Casimir bounds for a Heisenberg magnet in a field on a tree of six sites

Site i has spin sᵢ and spin vector Sᵢ (ħ = 1). Enclose the lowest eigenvalue E₀ of
  (a) H = 2S₁·S₂ + 5S₂·S₃ + 5S₃·S₄ + 5S₃·S₅ + 2S₅·S₆ − 3Σᵢ Sᵢᶻ, with all spins 1/2
  (b) H = 2S₁·S₂ + 2S₂·S₃ + S₃·S₄ + 2S₃·S₅ + 2S₅·S₆ − 8Σᵢ Sᵢᶻ, with spin 5/2 on sites 1, 2, 5 and 6; 1/2 on sites 3 and 4

Bounds are rounded outwards (lower ones down, upper ones up). Percentages come from the rounded numbers as printed.

(a) Giving each term its own lowest eigenvalue, E₀ ≥ −93/4. Larger blocks can do better, and the addition of angular momenta solves some of them.

If the spins of two groups of sites add up to p ≥ q, the scalar product of their spin vectors is at least −q(p + 1). Two groups of sites whose spins add up to p and q have, at total spin S, a scalar product of at least [S(S+1) − p(p+1) − q(q+1)]/2. When a block's field μ equals one of its allowed values of S, S(S+1)/2 − μS is least there. Allowing single bonds to take shares of the field, write H as the sum of the left sides in
  −S₁ᶻ ≥ −1/2
  −S₄ᶻ ≥ −1/2
  −S₅ᶻ ≥ −1/2
  −S₆ᶻ ≥ −1/2
  2[S₁·S₂ − (S₁ + S₂)ᶻ] ≥ 2[(2 − 2·(3/4))/2 − 1] = −3/2
  4S₂·S₃ ≥ −4·(1/2)·(3/2) = −3
  S₂·S₃ − (S₂ + S₃)ᶻ ≥ (2 − 2·(3/4))/2 − 1 = −3/4
  3S₃·S₄ ≥ −3·(1/2)·(3/2) = −9/4
  2[S₃·S₄ − (S₃ + S₄)ᶻ] ≥ −3/2
  5S₃·S₅ ≥ −5·(1/2)·(3/2) = −15/4
  2[S₅·S₆ − (S₅ + S₆)ᶻ] ≥ −3/2
The shared terms add up: −1 − 2 = −3 for S₁ᶻ, S₄ᶻ, S₅ᶻ, S₆ᶻ, S₃ᶻ; −2 − 1 = −3 for S₂ᶻ; 4 + 1 = 5 for S₂·S₃; 3 + 2 = 5 for S₃·S₄. So E₀ ≥ −65/4 = −16.25.

Allowing stars (a site with some of its neighbours), write H as the sum of the left sides in
  −S₁ᶻ ≥ −1/2
  −S₆ᶻ ≥ −1/2
  2[S₁·S₂ − (S₁ + S₂)ᶻ] ≥ −3/2
  S₃·S₄ − (S₃ + S₄)ᶻ ≥ −3/4
  2[S₅·S₆ − (S₅ + S₆)ᶻ] ≥ −3/2
  (2/3)[S₃·(S₂ + S₄) − (3/2)(S₂ + S₃ + S₄)ᶻ] ≥ (2/3)[(15/4 − 3/4 − 2)/2 − 9/4] = −7/6
  (5/3)S₃·(S₂ + S₅) ≥ −(5/3)·(1/2)·2 = −5/3
  (2/3)[S₃·(S₄ + S₅) − (3/2)(S₃ + S₄ + S₅)ᶻ] ≥ −7/6
  (8/3)S₃·(S₂ + S₄ + S₅) ≥ −(8/3)·(1/2)·(5/2) = −10/3
Here −1 − 2 = −3 for S₁ᶻ, S₆ᶻ; −2 − (2/3)·(3/2) = −3 for S₂ᶻ, S₅ᶻ; 1 + 2/3 + 2/3 + 8/3 = 5 for S₃·S₄; −1 − (2/3)·(3/2) − (2/3)·(3/2) = −3 for S₃ᶻ, S₄ᶻ; 2/3 + 5/3 + 8/3 = 5 for S₂·S₃; 5/3 + 2/3 + 8/3 = 5 for S₃·S₅. So E₀ ≥ −145/12 ≥ −12.0834.

For an upper bound, take the state with
  S₂ + S₄ + S₅ (spin 3/2) and S₃ coupled to spin 1 up, with scalar product −5/4 and ⟨S₂ᶻ⟩ = ⟨S₄ᶻ⟩ = ⟨S₅ᶻ⟩ = 5/12, ⟨S₃ᶻ⟩ = −1/4
  S₁ᶻ = S₆ᶻ = 1/2
In a group of sites at its largest spin p, Sᵢ acts as sᵢ/p times the group's spin, and an inner bond gives sᵢsⱼ. The moments follow from a rule: if spins p and q are coupled to total spin S with Sᶻ = S, the first has the mean z component [S(S+1) + p(p+1) − q(q+1)]/(2S + 2). A bond between separate factors of the state gives ⟨Sᵢᶻ⟩⟨Sⱼᶻ⟩. This gives ⟨H⟩ = 2·(1/2)·(5/12) + 5·(−5/12) + 5·(−5/12) + 5·(−5/12) + 2·(5/12)·(1/2) − 3·2 = −137/12 ≤ −11.4166.

Hence −12.0834 ≤ E₀ ≤ −11.4166, a gap of 5.8% of the trial energy's depth below the spectrum's mean (at 0). Numerically (uncertified) E₀ ≈ −11.4558, so the lower bound has 94% of the slack.

(b) Term by term, E₀ ≥ −523/4.

Allowing single bonds to take shares of the field, write H as the sum of the left sides in
  7(−S₃ᶻ) ≥ −7/2
  7(−S₄ᶻ) ≥ −7/2
  2[S₁·S₂ − 4(S₁ + S₂)ᶻ] ≥ 2[(20 − 2·(35/4))/2 − 16] = −59/2
  2S₂·S₃ ≥ −2·(1/2)·(7/2) = −7/2
  S₃·S₄ − (S₃ + S₄)ᶻ ≥ −3/4
  2S₃·S₅ ≥ −7/2
  2[S₅·S₆ − 4(S₅ + S₆)ᶻ] ≥ −59/2
Here −7 − 1 = −8 for S₃ᶻ, S₄ᶻ; −2·4 = −8 for S₁ᶻ, S₂ᶻ, S₅ᶻ, S₆ᶻ. So E₀ ≥ −295/4 = −73.75.

Allowing stars, write H as the sum of the left sides in
  7(−S₄ᶻ) ≥ −7/2
  (9/8)[S₁·S₂ − 4(S₁ + S₂)ᶻ] ≥ (9/8)[(20 − 2·(35/4))/2 − 16] = −531/32
  S₃·S₄ − (S₃ + S₄)ᶻ ≥ −3/4
  (9/8)[S₅·S₆ − 4(S₅ + S₆)ᶻ] ≥ −531/32
  (7/16)[S₂·(S₁ + S₃) − (7/2)(S₁ + S₂ + S₃)ᶻ] ≥ (7/16)[(63/4 − 35/4 − 12)/2 − 49/4] = −413/64
  (7/16)[S₂·(S₁ + S₃) − (9/2)(S₁ + S₂ + S₃)ᶻ] ≥ (7/16)[(99/4 − 35/4 − 12)/2 − 81/4] = −511/64
  (9/8)S₃·(S₂ + S₅) ≥ −(9/8)·(1/2)·6 = −27/8
  (7/16)[S₅·(S₃ + S₆) − (7/2)(S₃ + S₅ + S₆)ᶻ] ≥ −413/64
  (7/16)[S₅·(S₃ + S₆) − (9/2)(S₃ + S₅ + S₆)ᶻ] ≥ −511/64
Here −7 − 1 = −8 for S₄ᶻ; 9/8 + 7/16 + 7/16 = 2 for S₁·S₂, S₅·S₆, S₃·S₅; −(9/8)·4 − (7/16)·(7/2) − (7/16)·(9/2) = −8 for S₁ᶻ, S₂ᶻ, S₅ᶻ, S₆ᶻ; −1 − (7/16)·(7/2) − (7/16)·(9/2) − (7/16)·(7/2) − (7/16)·(9/2) = −8 for S₃ᶻ; 7/16 + 7/16 + 9/8 = 2 for S₂·S₃. So E₀ ≥ −1115/16 = −69.6875.

For an upper bound, take the state with
  S₁ + S₃ (spin 3) and S₂ coupled to spin 7/2 up, with scalar product −5/2 and ⟨S₁ᶻ⟩ = 95/54, ⟨S₂ᶻ⟩ = 25/18, ⟨S₃ᶻ⟩ = 19/54
  S₆ and S₅ coupled to spin 3 up, with scalar product −11/4 and ⟨S₅ᶻ⟩ = ⟨S₆ᶻ⟩ = 3/2
  S₄ᶻ = 1/2
This gives ⟨H⟩ = 2·(−25/12) + 2·(−5/12) + (19/54)·(1/2) + 2·(19/54)·(3/2) + 2·(−11/4) − 8·7 = −7049/108 ≤ −65.2685.

Hence −69.6875 ≤ E₀ ≤ −65.2685, a gap of 6.8% of the trial energy's depth below the spectrum's mean (at 0). Numerically E₀ ≈ −67.2174, so the lower bound has 56% of the slack.